Weighted clusters for the mixed-field Ising antiferromagnet on a modulated triangular lattice, J = (0.8, 0.6, 1), g = 3.5, h = 0.8

Spins 1/2 with Pauli matrices X, Y, Z sit on an infinite triangular lattice with a periodic pattern of couplings. Its 2D cell has four sites (A1 to A3, B), and B(1,−1) is B shifted by (1,−1) cells. Each cell's twelve bonds form three symmetry classes:
class 1, J₁ = 0.8: A1–B, A2–B(1,−1), A3–B (making three-arm stars)
class 2, J₂ = 0.6: A1–A2, A1–A2(0,1), A1–A3(1,0), A1–A3(0,1), A2–A3, A2–A3(1,0) (making a connected net)
class 3, J₃ = 1: A1–B(1,0), A2–B, A3–B(0,−1) (making three-arm stars)
H = Σ J ZᵢZⱼ − h Σ Xᵢ − g Σ Zᵢ counts each bond once, with g = 3.5 and h = 0.8. Bound the ground-state energy per site, e.

Bounds are rounded outwards (lower ones down, upper ones up). Gaps and percentages come from the printed numbers.

Let z₁, z₂, z₃ be the means of ⟨ZZ⟩ over each class, x(A), x(B) those of ⟨X⟩ over each letter's sites and m(A), m(B) those of ⟨Z⟩ over each letter's sites. Then e = 0.6 z₁ + 0.9 z₂ + 0.75 z₃ − 0.6 x(A) − 0.2 x(B) − 2.625 m(A) − 0.875 m(B). A site's X term anticommutes with its half of its bonds plus its Z term, of norm 5.6 at an A site and 6.2 at a B site. Their squares add, so e ≥ −(3/4)√(0.8² + 5.6²) − (1/4)√(0.8² + 6.2²) ≥ −5.8055.

Any state bounds e from above. These repeat a unit along the given cell vectors, perhaps with commuting or disjoint gates on top, so that interval arithmetic can evaluate them on the infinite lattice.
optimized unit | repeated by | e ≤
four unentangled spins | (1,0) (0,1) | −2.3247
four spins with 12 commuting gates exp(−iθSᶻSᶻ), one a bond, in local axes | (1,0) (0,1) | −2.3277
one 16-site cluster | (2,0) (0,2) | −2.3270
one 16-site cluster joined by three 4-site gates | (2,0) (0,2) | −2.3278

For Anderson's cluster bound, spread one cell's total couplings, 2.4 for z₁, 3.6 for z₂, 3 for z₃, −2.4 for x(A), −0.8 for x(B), −10.5 for m(A) and −3.5 for m(B), over the matching terms in a cluster, to make an operator W. Averaged over its symmetry copies, ⟨W⟩ = 4e in the ground state, so e ≥ λ/4 for its lowest eigenvalue λ. The weights can be tuned, and other terms added with weights that cancel over equivalent places, since neither changes that average. These are six of 47 clusters tried with tuned weights, each the best trade-off of bound and simplicity in its size range, except III, picked as a weaker contrast:
I, A1 with four of its six neighbours: A1, B, B(1,0), A2, A3(0,1)
II, B with its six neighbours: B, A1, A3, A2(−1,1), A2, A1(−1,0), A3(0,1)
III, a class-1 bond with five of its eight neighbours: A1, B, A1(−1,0), A3, A2(−1,1), A2(0,1), A3(1,0)
IV, a class-2 triangle with six of its nine neighbours: A1, A2, A3(1,0), B, B(1,0), B(1,−1), A1(0,−1), A2(1,0), A3(0,1)
V, A1 with its six neighbours and four further sites: A1, B, B(1,0), A2, A3(0,1), A2(0,1), A3(1,0), A2(1,0), A3(1,1), A3, A2(−1,1)
VI, a class-1 bond with its eight neighbours and two further sites: A1, B, A1(−1,0), B(1,0), A1(1,0), A2, A3(0,1), A2(0,1), A3(1,0), A3, A2(−1,1), B(−1,0)

The table has certified lower bounds on e, with the number of free weights in brackets. The gap is from a row's best bound to the best trial state's energy, relative to that energy's magnitude, 2.3278.
cluster | sites | bonds by class | equal weights | tuned weights | added pair terms | added three-site terms | gap | seconds
I | 5 | 1+2+3 | −3.0786 | −2.3311 (5) | −2.3309 (9) | none free | 0.13% | 0.2
II | 7 | 3+6+3 | −2.3320 | −2.3315 (2) | none free | none free | 0.16% | 0.1
III | 7 | 3+4+1 | −3.2809 | −2.3383 (8) | −2.3362 (25) | −2.3359 (53) | 0.35% | 2
IV | 9 | 3+6+6 | −2.4176 | −2.3298 (4) | −2.3297 (18) | −2.3297 (72) | 0.082% | 2
V | 11 | 5+10+5 | −2.3951 | −2.3288 (18) | −2.3285 (88) | not run | 0.030% | 20
VI | 12 | 7+10+4 | −2.7717 | −2.3284 (24) | not run | not run | 0.026% | 50
On VI, tuned weights close 99.9% of the gap from −2.7717. The 5 sites of I beat the 7 of III by 0.005.

Number the sites of I from 1 to 5. Each row's terms share its weight evenly.
for | terms | equal weight | mean in a ground state of that W | tuned weight
z₁ | 1–2 | 2.4 | −0.951 | 2.4
z₂ | 1–4, 1–5 | 3.6 | −0.944 | 3.6
z₃ | 1–3 | 1 | −0.950 | 1.81
z₃ | 2–4, 2–5 | 2 | 0.951 | 1.19
x(A) | 1 | −0.8 | 0.249 | −2.19
x(A) | 4, 5 | −1.6 | 0.187 | −0.21
x(B) | 2 | −0.4 | 0.217 | −0.8
x(B) | 3 | −0.4 | 0.147 | 0
m(A) | 1 | −3.5 | −0.960 | −7.25
m(A) | 4, 5 | −7 | 0.982 | −3.25
m(B) | 2 | −1.75 | 0.968 | −1.86
m(B) | 3 | −1.75 | 0.989 | −1.64
Equal weights let m(A) be −0.960 on site 1 but 0.982 on the equivalent site 4. Tuning gives these two terms the weights −7.3 and −1.6, and both means become 0.943 in a mixture of the tuned W's lowest states. With these rounded weights, interval Cholesky factorization proves W ≥ −9.3251, so e ≥ −2.3313. The table's −2.3311 comes from a separate certificate, with the weights tuned to seven decimals.

The best lower bound is the table's entry for VI with tuned weights, whose certificate isn't printed. So −2.3284 ≤ e ≤ −2.3278. Diagonalizing 16 sites with periods (2,−2) (1,1) gives an uncertified −2.3280.

Retuning cluster V, without added terms, at other values of g gives these bounds, beside some of its uncertified means:
g | e ≥ | m(A) | m(B)
0.5 | −1.2442 | 0.17 | −0.03
1.5 | −1.4577 | 0.51 | −0.33
2.5 | −1.8533 | 0.91 | −0.91
4.5 | −2.8532 | 0.96 | −0.60
5.5 | −3.5292 | 0.93 | 0.41
7.5 | −5.3563 | 0.97 | 0.94
Used as a trial state at another g, the original ground state has energy e + (−0.75 m(A) − 0.25 m(B))(g − 3.5), which can't be below that row's bound. Since e ≤ −2.3278, g = 4.5 gives 0.75 m(A) + 0.25 m(B) ≤ (−2.8532 + 2.3278)/(−1) ≤ 0.526 and g = 2.5 gives 0.75 m(A) + 0.25 m(B) ≥ (−1.8533 + 2.3278)/1 ≥ 0.474.